A spin-6 Bose gas with collision energies 1, 7, 6, 2, 0, 2, 9: bounds for all particle numbers

N bosons of spin f = 6 share one spatial mode, so each has 13 states. With n_F the number of pairs of total spin F = 0, 2, 4, 6, 8, 10, 12,
H = n₀ + 7 n₂ + 6 n₄ + 2 n₆ + 2 n₁₀ + 9 n₁₂.
Bound the ground-state energy E_N for every N, and the energy per pair e = lim 2E_N/N².

Bounds are rounded outwards (lower ones down, upper ones up), and the certificate's constant and x_F terms down. Pair fractions are rounded to sum to 1.

The energy per pair is linear in the fractions x_F of pairs with each F, and any condensate bounds it from above. In one Zeeman state the x_F are squared Clebsch–Gordan coefficients, and the energies are about 9 for |6⟩, 5.652 for |5⟩, 4.193 for |4⟩, 4.156 for |3⟩, 4.847 for |2⟩, 5.169 for |1⟩ and 4.780 for |0⟩. The lowest has x = (0, 0, 0, 84/323, 24/133, 1485/7429, 1100/3059). Among all superpositions of two Zeeman states, the following have the two lowest interior minima. The state √p |4⟩ + √(1 − p) |−4⟩ has at most 4.1929 p² + 4.1929 (1 − p)² + 4.2778 p(1 − p), which is at most 3.166 at p = 1/2. The state √p |3⟩ + √(1 − p) |−3⟩ has at most 4.1563 p² + 4.1563 (1 − p)² + 5.0528 p(1 − p), which is at most 3.342 at p = 1/2. Varying all 13 amplitudes gives e ≤ 3.131, with x ≈ (0.0769, 0, 0, 0.3746, 0, 0.3760, 0.1725).

For k = 1, …, 12, the rank-k multipole's square, N + 2 Σ R_k(F) n_F with the 6j symbol R_k(F) = 13{6 6 F; 6 6 k}, isn't negative. So G_k = Σ R_k(F) x_F ≥ −1/(N − 1), which tends to 0. Minimizing over the x_F under such conditions bounds e from below. Start from e ≥ 0 at x₈ = 1, and each time impose the violated one that gains most. Only the closest runners-up are named, and bounds come from the unrounded minima.
1. G₅ = (−5236 x₀ − 578 x₂ + 2320 x₄ − 903 x₆ − 930 x₈ + 1749 x₁₀ + 484 x₁₂)/5236 is −0.178 there. Imposing G₅ ≥ 0 gives e ≥ 0.694, at x₈ = 583/893 and x₁₀ = 310/893. In its place, G₁ (which was −0.14) would give 0.631, G₂ (which was −0.48) would give 0.324 and G₆ (which was −0.33) would give 0.248.
2. G₂ = (770 x₀ + 609 x₂ + 280 x₄ − 105 x₆ − 370 x₈ − 275 x₁₀ + 484 x₁₂)/770 is −0.438 there. Imposing G₂ ≥ 0 gives e ≥ 1.831, at x₀ ≈ 0.252, x₄ ≈ 0.021 and x₁₀ ≈ 0.727. In its place, G₃ (which was −0.026) would give 0.842 and G₆ (which was −0.075) would give 0.819.
3. G₃ = (−308 x₀ − 184 x₂ + 19 x₄ + 140 x₆ + 58 x₈ − 132 x₁₀ + 121 x₁₂)/308 is −0.562 there. Imposing G₃ ≥ 0 gives e ≥ 2.506, at x₀ ≈ 0.099, x₄ ≈ 0.390, x₈ ≈ 0.477 and x₁₀ ≈ 0.034. In its place, G₉ (which was −0.23) would give 2.355.
4. G₁ = (−42 x₀ − 39 x₂ − 32 x₄ − 21 x₆ − 6 x₈ + 13 x₁₀ + 36 x₁₂)/42 is −0.454 there. Imposing G₁ ≥ 0 gives e ≥ 3.130, at x₀ ≈ 0.077, x₆ ≈ 0.375, x₁₀ ≈ 0.376 and x₁₂ ≈ 0.172. In its place, G₇ (which was −0.079) would give 2.736.
All 12 now hold. As Σ x_F = 1,
x₀ + 7 x₂ + 6 x₄ + 2 x₆ + 2 x₁₀ + 9 x₁₂ ≥ 3.1302 + 4.035 G₅ + 5.487 G₂ + 2.205 G₃ + 1.378 G₁ + 2.5723 x₂ + 0.0047 x₈,
so for every N, 3.1302 N(N − 1) − 13.105 N ≤ 2E_N ≤ 3.131 N(N − 1). This certificate is rounded.

Before rounding, the two sides agree within 10⁻⁵, so no condensate beats the best one found by more than that, while the mean over all pair states is 383/91. Unrounded, the best condensate has, for k ≤ 8, G₁ ≈ 0, G₂ ≈ 0, G₃ ≈ 0, G₄ ≈ 0, G₅ ≈ 0, G₆ ≈ 0.37, G₇ ≈ 0, G₈ ≈ 0.

At finite N, the bounds on E_N are:
N | ≥ (same certificate) | ≥ (linear program at this N) | ≤ (diagonalization) | ≤ (condensate)
4 | −7.5 | 0.5 | 7.3 | 18.8
5 | −1.5 | 3.3 | 17.9 | 31.4
6 | 7.6 | 9.4 | 27.5 | 47.0
8 | 35.2 | 35.2 | 62.1 | 87.7
9 | 53.7 | 53.7 | 85.6 | 112.8